A band-filling lower bound for the Hubbard model on the kagome lattice at n = 7/6

Spin-½ electrons move on an infinite two-dimensional lattice with sites A, B and C in each cell. Each cell's bonds, with the far end's cell offset in brackets, are A–B, A–C, B–C, B–A(1,0), C–A(0,1), B–C(1,−1). Each site has four bonds.

  H = −Σ_bonds t T_ij + Σ_sites U d_i,

with T_ij = Σ_σ (c†_iσ c_jσ + h.c.), n_i = n_i↑ + n_i↓ and d_i = n_i↑ n_i↓. Here t = 1 and U = 16. There are n = 7/6 electrons per site, or 7/2 per cell, and e is the ground-state energy per site. How well does Pauli's principle for the Hubbard operators bound e?

Bounds are rounded outwards (lower ones down, upper ones up). Gaps and percentages come from the printed numbers.

All sites are equivalent, so a ground state averaged over lattice symmetries and spin rotations has ⟨n_iσ⟩ = 7/12. Split c_σ into ξ_σ = c_σ(1 − n_−σ) and η_σ = c_σ n_−σ. Their mean anticommutators are 5/12 and 7/12, with no cross term. On a site Σ_σ η†η = 2d and ξ†η = 0, so for any μ and λ, H − μN is a quadratic form in (ξ, η). Each level ε of the hopping matrix gives it the block [[ε − μ, ε − λ], [ε − λ, ε − μ + 8]]. Since 0 ≤ A†A ≤ {A, A†} for any sum A of these operators, the matching block of occupations lies between 0 and diag(5/12, 7/12). Its least energy f is the sum of the negative eigenvalues of that diagonal matrix times the form's block. They solve E² − τE + D = 0, with τ the product's trace and D its determinant. With both spins,
  e ≥ (7/6)μ + 2 avg f(ε),
where avg is the mean over the levels.

At wave vector k the levels solve ε³ − (6 + 2 cos k₁ + 2 cos k₂ + 2 cos(k₁ − k₂))ε + 4 + 4 cos k₁ + 4 cos k₂ + 4 cos(k₁ − k₂) = 0. Let w sum the products of t over the walks of j steps from A to each site. By j:
    1: 1 on B(−1,0), C(0,−1), B, C. Σw² = 4.
    2: 4 on A; 1 on A(−1,0), B(−1,0), C(−1,0), B(−1,1), A(0,−1), B(0,−1), C(0,−1), B, C, A(0,1), C(1,−1), A(1,0). Σw² = 28.
    3: 7 on 4 sites; 4 on A; 2 on 10 sites; 1 on 12 sites. Σw² = 264.
    4: 28 on A; 15 on 4 sites; 12 on 4 sites; 11 on 4 sites; 6 on A(−1,1), A(1,−1); 4 on 8 sites; 3 on 4 sites; 2 on A(−1,−1), A(1,1); 1 on 16 sites. Σw² = 3004.
    5: 66 on 4 sites; 60 on A; 36 on 4 sites; 34 on 4 sites; 32 on A(−1,1), A(1,−1); 20 on 8 sites; 17 on 4 sites; 8 on A(−1,−1), A(1,1); 6 on 4 sites; 5 on 8 sites; 4 on 4 sites; 2 on 10 sites; 1 on 12 sites. Σw² = 37824.
    6: 264 on A; 196 on 4 sites; 152 on 4 sites; 139 on 4 sites; 112 on A(−1,1), A(1,−1); 79 on 8 sites; 63 on 4 sites; 44 on A(−1,−1), A(1,1); 32 on 4 sites; 29 on 8 sites; 24 on 4 sites; 12 on A(−2,2), A(2,−2); 11 on 8 sites; 7 on 8 sites; 5 on 4 sites; 3 on 4 sites; 2 on 8 sites; 1 on 16 sites. Σw² = 502784.
The moment M_j = avg ε^j is (−1)^j w at the start, and M_2j = Σw². These and longer walks give M_1 = 0, M_2 = 4, M_3 = −4, M_4 = 28, M_5 = −60, M_6 = 264, M_7 = −784 and M_8 = 3004.

A site's |t| add up to 4, so x = ε/4 lies in [−1, 1], and any polynomial p(x) ≤ f there gives a bound. It suffices that p ≤ 0, p ≤ τ and p² − τp + D ≥ 0, which exact root isolation confirms. The mean of x^j is M_j/4^j, shown rounded where it is long.
  μ = 7.1, λ = 1.2: τ = ε − 73/30, D = −(133/144)ε − 1.903125, p = −1.107x² + 2.335x − 3.06, and 497/60 + 2(−3.06 − 1.107 × 0.25) gives e ≥ 1.6098.
  μ = 7.1, λ = 1.1: τ = ε − 73/30, D = −(35/36)ε − 133/72, p = 0.1x⁴ + 0.104x³ − 1.185x² + 2.285x − 3.042, and 497/60 + 2(−3.042 − 1.185 × 0.25 + 0.104 × (−0.0625) + 0.1 × 0.10938) gives e ≥ 1.6157.
  μ = 7.1, λ = 1.1: τ = ε − 73/30, D = −(35/36)ε − 133/72, p = 0.318x⁶ − 0.129x⁵ − 0.277x⁴ + 0.227x³ − 1.083x² + 2.25x − 3.044, and 497/60 + 2(−3.044 − 1.083 × 0.25 + 0.227 × (−0.0625) − 0.277 × 0.10938 − 0.129 × (−15/256) + 0.318 × 33/512) gives e ≥ 1.6209.
For the last, with each entry rounded from its exact value:
ε | τ | D | roots | f | p
−4 | −6.43333 | 2.04167 | −6.09855, −0.33478 | −6.43333 | −6.43400
−3 | −5.4333 | 1.0694 | −5.2288, −0.2045 | −5.4333 | −5.4369
−2 | −4.433 | 0.097 | −4.411, −0.022 | −4.433 | −4.476
−1 | −3.433 | −0.875 | −3.672, 0.238 | −3.672 | −3.679
0 | −2.433 | −1.847 | −3.041, 0.607 | −3.041 | −3.044
1 | −1.433 | −2.819 | −2.542, 1.109 | −2.542 | −2.547
2 | −0.433 | −3.792 | −2.176, 1.743 | −2.176 | −2.178
3 | 0.567 | −4.764 | −1.918, 2.484 | −1.918 | −1.932
4 | 1.567 | −5.736 | −1.737, 3.303 | −1.737 | −1.738

Upper bounds come from trial states. Uncorrelated sites, filled at random so as to minimize just the on-site terms, have energy 8/3. A Hartree–Fock state in a tripled cell (local spins up to 0.48, a net spin of 0.30 per site, densities that differ by up to 0.24 on equivalent sites) gives e ≤ 2.1245. Separate strips holding 8/9 of the bonds, in matrix-product states of bond dimension 120, give e ≤ 2.0499. A gap is the distance from a lower bound to 2.0499, relative to the energy 8/3 − 2.0499 ≈ 0.6168 gained over the uncorrelated sites.

Higher degrees use longer walks:
highest degree allowed | μ | λ | lower bound | gap | seconds
2 | 7.1 | 1.2 | 1.6098 | 71% | 0.2
4 | 7.1 | 1.1 | 1.6157 | 70% | 0.2
6 | 7.1 | 1.1 | 1.6209 | 70% | 0.2
8 | 7.14 | 1.09 | 1.6303 | 68% | 0.3
12 | 7.14 | 1.08 | 1.6337 | 67% | 0.3
16 | 7.11 | 1.08 | 1.6351 | 67% | 0.5
24 | 7.11 | 1.07 | 1.6364 | 67% | 1

Bounding the two parts of H separately gives −1.5989 for the free band (at degree 24) and 8/3 for the on-site term, or 1.0677 together, a gap of 159%. The table's last row closes 58% of that. With λ = μ, so that no multiple of ξ†η = 0 is added to H − μ Σ c†c, degree 24 gives −0.1218 in place of 1.6364.

Anderson's bound instead spreads one cell of H − μN over equivalent terms of an operator h on the sites A01 B01 C01 A02 C10 A11, numbered from 1, and takes its lowest level over all particle numbers. Sites are named by position, so B10 is site B of cell (1,0). The best weights, at μ = 13.87, round to
  h = −0.99 T_12 − 1.26 T_13 − 1.12 T_23 − 1.6(T_25 + T_26)/2 − 0.19 T_34 − 0.84 T_56 + 8.35 d_1 + 17.43 d_2 + 10.35 d_3 + 0.29 d_4 + 11.58(d_5 + d_6)/2 − 7.14 n_1 − 15.24 n_2 − 8.85 n_3 − 0.27 n_4 − 10.11(n_5 + n_6)/2.
With 0, 1, 2, … electrons the lowest levels are about 0.00, −15.72, −25.67, −32.35, −38.51, −42.79, −43.090, −43.136, −43.104, −42.69, −41.12, −38.52, −35.22. The proved minimum gives e ≥ [−43.1365 + 13.87 × 3.5]/3 ≥ 1.8028.
Below, U varies, and new upper bounds are from mean-field states.
U | separate parts | degree 24 | cluster | upper bound
4 | −0.9322 | −0.5683 | −0.5667 | −0.2371
8 | −0.2655 | 0.2160 | 0.3055 | 0.7023
16 | 1.0677 | 1.6364 | 1.8028 | 2.0499
32 | 3.7345 | 4.3562 | 4.5693 | 4.8023
64 | 9.0678 | 9.7186 | 9.9553 | 10.1357
The cluster beats the degree-24 bound in every row.

Result: 1.8028 ≤ e ≤ 2.0499, a gap of 40%. The lower bound comes from the cluster, as worked above. The best mean-field energy found, 2.1245, is too high by 0.0746 to 0.3217.